Freezing one spin at a time: a lower bound for a sawtooth ring of 5 triangles in the Hubbard model

The 10 sites have one orbital each, and the 15 bonds are 1–2–3–4–5, 1–5, 1–6, 1–7, 2–6, 2–8, 3–8, 3–9, 4–9, 4–10, 5–7 and 5–10. The Hamiltonian is H = −t Σ hᵢⱼ + U Σ nᵢ↑nᵢ↓, where hᵢⱼ = Σσ (c†ᵢσ cⱼσ + h.c.) hops along a bond. Here t = 1 and U = 1, so energies are in units of t.

We bound E₀, the lowest energy of this finite lattice model with eight electrons, from below using only 10×10 matrices.

Bounds are rounded outwards (lower ones down, upper ones up), unless marked “about”. Gaps and percentages come from the printed numbers.

The one-electron levels are −3.2361, −1.9563 (twice), −0.2091 (twice), 1.2361, 1.3383 (twice) and 1.8271 (twice), so eight free electrons leave an open shell, with two in the two orbitals at −0.2091. Minimizing the one-body part and the interaction separately gives about −14.72. From above, the best determinant found, with Sᶻ = 1, gives −13.2930 and a Lanczos vector of spin 1 over 44,100 determinants gives E₀ ≤ −13.3875, a correlation energy of 0.0945.

Every multiplet has a state with four electrons of each spin. Write H = H↑ + H↓, where H↑ has the up spins' one-body terms and half of the interaction. The down electrons don't move in H↑ (a Falicov–Kimball model), so its minimum is found by freezing them on four sites, raising those by 0.5, and filling the lowest four levels. H↓ has the same minimum. There are 210 patterns, in 26 symmetry classes, and all were bounded in interval arithmetic in <0.01 s. These are the lowest eight and the highest two. A bond is cut if just one of its ends holds a frozen electron.

frozen on | equivalent patterns | bonds cut | moving electrons there | energy ≥
{4, 6, 7, 8} | 5 | 10 | 1.06 | −6.7722
{3, 4, 6, 7} | 5 | 10 | 1.08 | −6.7685
{3, 6, 7, 8} | 10 | 8 | 1.08 | −6.7644
{2, 4, 6, 7} | 10 | 10 | 1.09 | −6.7628
{2, 3, 6, 7} | 10 | 8 | 1.10 | −6.7599
{2, 5, 6, 7} | 5 | 8 | 1.10 | −6.7545
{1, 3, 6, 7} | 10 | 8 | 1.18 | −6.7358
{1, 6, 7, 8} | 10 | 6 | 1.17 | −6.7352
{1, 2, 7, 8} | 5 | 6 | 1.38 | −6.6318
{1, 2, 3, 4} | 5 | 10 | 1.40 | −6.6104

With {4, 6, 7, 8} frozen, the filled levels are −3.092, −1.828, −1.758 and −0.094, and the next is 0.204. No pattern cuts more than its 10 bonds. Before rounding, the filled levels add up to the table's first energy, so E₀ ≥ 2×(−6.7722) = −13.5444. That closes 88% of the distance from −14.72 to the upper bound and leaves 166% of the correlation energy.

Nothing yet makes the frozen and the moving electrons share one density, as the two spins do at Sᶻ = 0 in any multiplet. Adding Σ wᵢ(nᵢ↑ − nᵢ↓) to H↑ and subtracting it from H↓ leaves H unchanged, and keeps the halves mirror images. A moving electron now pays wᵢ and a frozen one −wᵢ. The table gives mean densities per spin and site for the pattern above, each rounded on its own, and tuned values of w, with w₁ = 0.

equivalent sites | frozen | moving | trial state | w
1, 2, 3, 4, 5 | 1/5 | 0.42 | 0.40 | 0
6, 7, 8, 9, 10 | 3/5 | 0.38 | 0.40 | −0.02

lowest patterns now | bonds cut | filled levels' sum ≥ | Σw over the pattern | energy ≥
{3, 4, 6, 7} | 10 | −6.8085 | −0.04 | −6.7685
{2, 4, 6, 7} | 10 | −6.8029 | −0.04 | −6.7629
{2, 3, 6, 7} | 8 | −6.7999 | −0.04 | −6.7599
{2, 5, 6, 7} | 8 | −6.7947 | −0.04 | −6.7547
{4, 6, 7, 8} | 10 | −6.8103 | −0.06 | −6.7503
{3, 6, 7, 8} | 8 | −6.8025 | −0.06 | −6.7425

So E₀ ≥ 2×(−6.7685) = −13.5370, and the gap shrinks by 5%, to 158% of the correlation energy. For other U and electron numbers N the same steps give:

U | N | a lowest pattern at w = 0 | bonds cut | E₀ ≥ | with tuned w | E₀ ≤ (determinant)
−4 | 8 | {4, 6, 7, 8} | 10 | −24.370 | −24.355 | −22.101
0.5 | 8 | {3, 4, 6, 7} | 10 | −14.103 | −14.103 | −14.000
2 | 8 | {4, 6, 7, 8} | 10 | −12.584 | −12.540 | −11.913
4 | 8 | {4, 6, 7, 8} | 10 | −11.163 | −11.033 | −9.452
8 | 8 | {4, 6, 7, 8} | 10 | −9.529 | −9.253 | −6.652
16 | 8 | {6, 7, 8, 9} | 8 | −8.365 | −7.821 | −4.696
1 | 2 | {6} | 2 | −6.425 | −6.371 | −6.352
1 | 4 | {7, 8} | 4 | −10.261 | −10.168 | −10.050
1 | 6 | {6, 7, 9} | 6 | −13.717 | −13.429 | −13.338
1 | 10 | {1, 2, 3, 4, 5} | 10 | −13.154 | −12.748 | −12.585
1 | 12 | {1, 2, 3, 4, 5, 6} | 8 | −9.726 | −9.399 | −8.997
1 | 14 | {1, 2, 3, 4, 5, 6, 7} | 6 | −5.788 | −5.312 | −5.019